Delsarte–Yudin bounds for 30 particles on the sphere S² with the double-Gaussian potential exp(−1.5r²) − 0.25 exp(−0.375r²)

N = 30 classical particles lie on the unit sphere in ℝ³, and r is the chord between two. The energy E sums exp(−1.5r²) − 0.25 exp(−0.375r²) over all 435 pairs, and E₀ is its minimum. Particles may coincide.

Bounds, including those on the energy's second difference in N, are rounded outwards (lower ones down, upper ones up). Gaps and the slack on the trial come from the printed bounds, and shares of the slack are rounded so that they add up.

Write exp(−1.5r²) − 0.25 exp(−0.375r²) as f(t), with t = x·y = 1 − r²/2. The zonal polynomials of S² are P₁ = t, P₂ = (3t² − 1)/2, P₃ = (5t³ − 3t)/2, P₄ = (35t⁴ − 30t² + 3)/8, P₅ = (63t⁵ − 70t³ + 15t)/8, … By the addition theorem, each structure factor S_k = 1 + (1/15) Σ_pairs P_k(t) is a sum of squares. For h = Σ c_k P_k,
E = 450 c₀ − 15 h(1) + Σ_pairs (f − h) + 15 Σ_(k≥1) c_k S_k,
so E₀ ≥ 450 c₀ − 15 h(1) if h ≤ f and c₁, c₂, … ≥ 0. Numerically f = 0.0368 + 0.241 P₁ + 0.250 P₂ + 0.141 P₃ + 0.0568 P₄ + 0.0179 P₅ + 0.00469 P₆ + 0.00105 P₇ + 0.000204 P₈ + … No coefficient with 1 ≤ k ≤ 20 is below −10⁻⁵.

Linear programs find h, and interval arithmetic proves h ≤ f. The dual optimum (uncertified) gives a particle w partners at each contact point t, and its first negative S_k shows the least degree worth trying next.
degree | t (w) with w ≥ 0.01 | f(t) | lower bound | next S_k ≤ −0.002 (k ≤ 30) | seconds
1 | −0.034 (29) | −0.07 | −30.6 | S₂ = −13 | 0.02
2 | −1 (7.2), 0.286 (21.8) | −0.053, −0.029 | −15.3 | S₃ = −14 | 0.05
3 | −0.594 (14.4), 0.518 (14.6) | −0.067, 0.061 | −1.14 | S₄ = −9.4 | 0.06
4 | −1 (3.2), −0.322 (14.7), 0.622 (11.1) | −0.053, −0.074, 0.133 | 3.39 | S₅ = −9.5 | 0.04
5 | −0.787 (7.9), −0.052 (12.7), 0.696 (8.4) | −0.061, −0.071, 0.203 | 4.939 | S₆ = −6.6 | 0.05
7 | −0.874 (4.7), −0.4 (9), 0.231 (9.3), 0.757 (6) | −0.058, −0.072, −0.041, 0.274 | 5.29369 | S₈ = −3.1 | 0.06
9 | −1 (1), −0.765 (5.7), −0.285 (8.3), 0.285 (8.3), 0.765 (5.7) | −0.053, −0.062, −0.074, −0.029, 0.285 | 5.29963 | S₁₂ = −1.7 | 0.07
12 | −1 (1), −0.776 (5.4), −0.359 (5.5), −0.163 (3.5), 0.295 (8), 0.766 (5.6) | −0.053, −0.061, −0.073, −0.074, −0.027, 0.286 | 5.29978 | S₁₃ = −1.1 | 0.08
30 | −0.996 (1), …, 0.121 (0.49), 0.207 (4), 0.357 (4.3), 0.767 (5.5) | −0.053, …, −0.058, −0.045, −0.009, 0.287 | 5.29995 | – | 0.1

The best of 300 descents has, numerically, the point group D3, 5 kinds of site (6 + 6 + 6 + 6 + 6) and the Delaunay coordinations 5 (×12), 6 (×18), with t from −1 to 0.807. Its S_k start 0, 4×10⁻⁸, 1.4×10⁻⁶, 2.2×10⁻⁵, 9.6×10⁻⁵, 0.0037, 0.0052, 0.14. Its verified energy gives 5.29995 ≤ E₀ ≤ 5.30144. Random positions average 16.00, so the correlation energy (the amount that the upper bound saves) is 10.70. Relative to the correlation energy, the gap is 336% at degree 1, 193% at 2, 60% at 3, 18% at 4, 3.4% at 5, 0.072% at 7, 0.017% at 9, 0.016% at 12 and 0.014% at 30.

A short certificate is exactly
h = 0.036742 + 0.24126 P₁ + 0.2498 P₂ + 0.14117 P₃ + 0.05662 P₄ + 0.0178 P₅ + 0.00457 P₆ + 0.00095 P₇ + 0.00014 P₈,
with h ≤ f proved on 16 subintervals. It has h(1) = 0.749052 against f(1) = 0.75, so E₀ ≥ 5.29812. Its slack on the trial is 0.00332. From unrounded values, the S_k supply 20.2% of that, including S₆ (7.6%), S₇ (2.3%) and S₈ (8.8%). The table shares out the rest, assigning the trial's pairs to the nearest local minimum of f − h.
t | P₁, P₂, P₃, P₄, P₅, P₆, P₇, P₈ | f | h | pairs | share of slack
−1 | −1, 1, −1, 1, −1, 1, −1, 1 | −0.053304 | −0.053308 | 30 | 8.9%
−0.74 | −0.74, 0.321, 0.097, −0.367, 0.411, −0.252, −0.006, 0.229 | −0.062386 | −0.062389 | 69 | 10.2%
−0.318 | −0.318, −0.348, 0.397, 0.041, −0.34, 0.165, 0.195, −0.26 | −0.073856 | −0.073863 | 120 | 30.5%
0.311 | 0.311, −0.355, −0.391, 0.053, 0.343, 0.151, −0.207, −0.253 | −0.022549 | −0.022550 | 126 | 13.7%
0.76 | 0.76, 0.366, −0.043, −0.331, −0.419, −0.308, −0.075, 0.162 | 0.277935 | 0.277933 | 90 | 16.5%

The same h gives E₀ ≥ 0.018371N² − 0.374526N for every N.
N | lower | upper
28 | 3.91613 | 3.92097
29 | 4.58875 | 4.59484
30 | 5.29812 | 5.30144
31 | 6.04422 | 6.04950
32 | 6.82707 | 6.83029
With the best bounds for 30, this puts E₀(31) − 2E₀(30) + E₀(29) between 0.030 and 0.045.